Spectral gap of a quantum graph with twelve vertices and 18 wires

The wires are AB, CK, DG, FG, FH, FI, HK, IL of length 1; AH, AJ, BC, BE, CD, DF, EF, EJ, GK, IJ of length 2. The Hamiltonian is −d²/dx², with ψ continuous and outgoing slopes that add up to zero at each vertex, so λ₁ = 0. Bound the gap λ₂. How far does it rise when two vertices are merged?

Bounds are rounded outwards (lower ones down, upper ones up). Percentages and ratios come from the printed bounds.

Cutting IL disconnects the graph, so rearrangement compares it only with an interval of the same length 28 (Nicaise): λ₂ ≥ π²/784 ≥ 0.0125.

From above, take ψ linear on each wire, with A = 6, B = 4, C = −8, D = −10, E = 8, F = −3, G = −9, H = −4, I = 4, J = 12, K = −8, L = 5.

wire | ℓ | ∫ψ′² | ∫ψ | ∫ψ²
AB | 1 | 4 | 5 | 76/3
AH | 2 | 50 | 2 | 56/3
AJ | 2 | 18 | 18 | 168
BC | 2 | 72 | −4 | 32
BE | 2 | 8 | 12 | 224/3
CD | 2 | 2 | −18 | 488/3
CK | 1 | 0 | −8 | 64
DF | 2 | 49/2 | −13 | 278/3
DG | 1 | 1 | −19/2 | 271/3
EF | 2 | 121/2 | 5 | 98/3
EJ | 2 | 8 | 20 | 608/3
FG | 1 | 36 | −6 | 39
FH | 1 | 1 | −7/2 | 37/3
FI | 1 | 49 | 1/2 | 13/3
GK | 2 | 1/2 | −17 | 434/3
HK | 1 | 16 | −6 | 112/3
IJ | 2 | 32 | 16 | 416/3
IL | 1 | 1 | 9/2 | 61/3
all | 28 | 767/2 | −2 | 4081/3

With its mean removed, λ₂ ≤ (767/2)/(4081/3 − (−2)²/28) = 16107/57128 ≤ 0.2820.

On all such functions, ∫ψ′² − 0.27∫ψ² has the diagonal (1.55, 1.55, 1.55, 1.55, 0.96, 3.37, 2.14, 2.14, 2.14, 0.96, 2.14, 0.91) and the off-diagonals −1.045 for ℓ = 1 and −0.59 for ℓ = 2. Of its pivots 1.55, 0.845, 1.14, 1.24, 0.363, 1.77, −0.824, 5.71, 2.31, 1.61, 0.374, 0.227, one is negative, so these functions' gap exceeds 0.27. The rest of a general ψ vanishes at the vertices, adds its energy without a cross term, and costs at least π²/4. By Cauchy–Schwarz, 1/λ₂ ≤ 1/0.27 + 4/π², so λ₂ ≥ 0.2433. Dividing the wires into equal elements, the same two arguments give:

length | nodes | lower | upper | width/upper | time
1 | 22 | 0.2600 | 0.2671 | 2.7% | 2 ms
1/2 | 50 | 0.2610 | 0.2628 | 0.68% | 4 ms
1/4 | 106 | 0.26125 | 0.26170 | 0.17% | 8 ms
1/8 | 218 | 0.26131 | 0.26143 | 0.046% | 40 ms

On a wire of length ℓ, a solution of energy k² is fixed by its end values, which allows an exact count. The number of levels below k² is Σ⌊kℓ/π⌋ plus the number of negative Gaussian pivots of the vertex matrix with diagonal Σ cot kℓ and off-diagonals −1/sin kℓ.

Here every kℓ is below π, so only the pivots count.

k | pivots, A to L | count
0.5112 | 3.00, 1.61, 2.15, 2.37, 0.555, 2.45, −4.61, 8.40, 4.31, 2.83, 0.265, 0.0013 | 1
0.51122 | 3.00, 1.61, 2.15, 2.37, 0.555, 2.45, −4.62, 8.40, 4.31, 2.83, 0.264, −0.0014 | 2

The count alone gives 0.261325 ≤ λ₂ ≤ 0.261346, and its lower bound is 21 times the first one.

Merging is one constraint, so the new gap lies between λ₂ and λ₃. The same count gives λ₃ ≤ 0.3876, and is repeated for eight of the 66 pairs, starting where the trial ψ differs most.

merged | trial ψ at its vertices | new λ₂ ≥ | new λ₂ ≤ | change of midpoint
D with J | −10, 12 | 0.38749 | 0.38750 | +48%
H with J | −4, 12 | 0.35547 | 0.35548 | +36%
B with G | 4, −9 | 0.29924 | 0.29925 | +15%
E with F | 8, −3 | 0.31284 | 0.31285 | +20%
B with F | 4, −3 | 0.27372 | 0.27373 | +4.7%
G with H | −9, −4 | 0.27367 | 0.27368 | +4.7%
A with I | 6, 4 | 0.26182 | 0.26183 | +0.19%
I with L | 4, 5 | 0.26155 | 0.26156 | +0.08%

Among these, the largest rise is 48%, for D with J.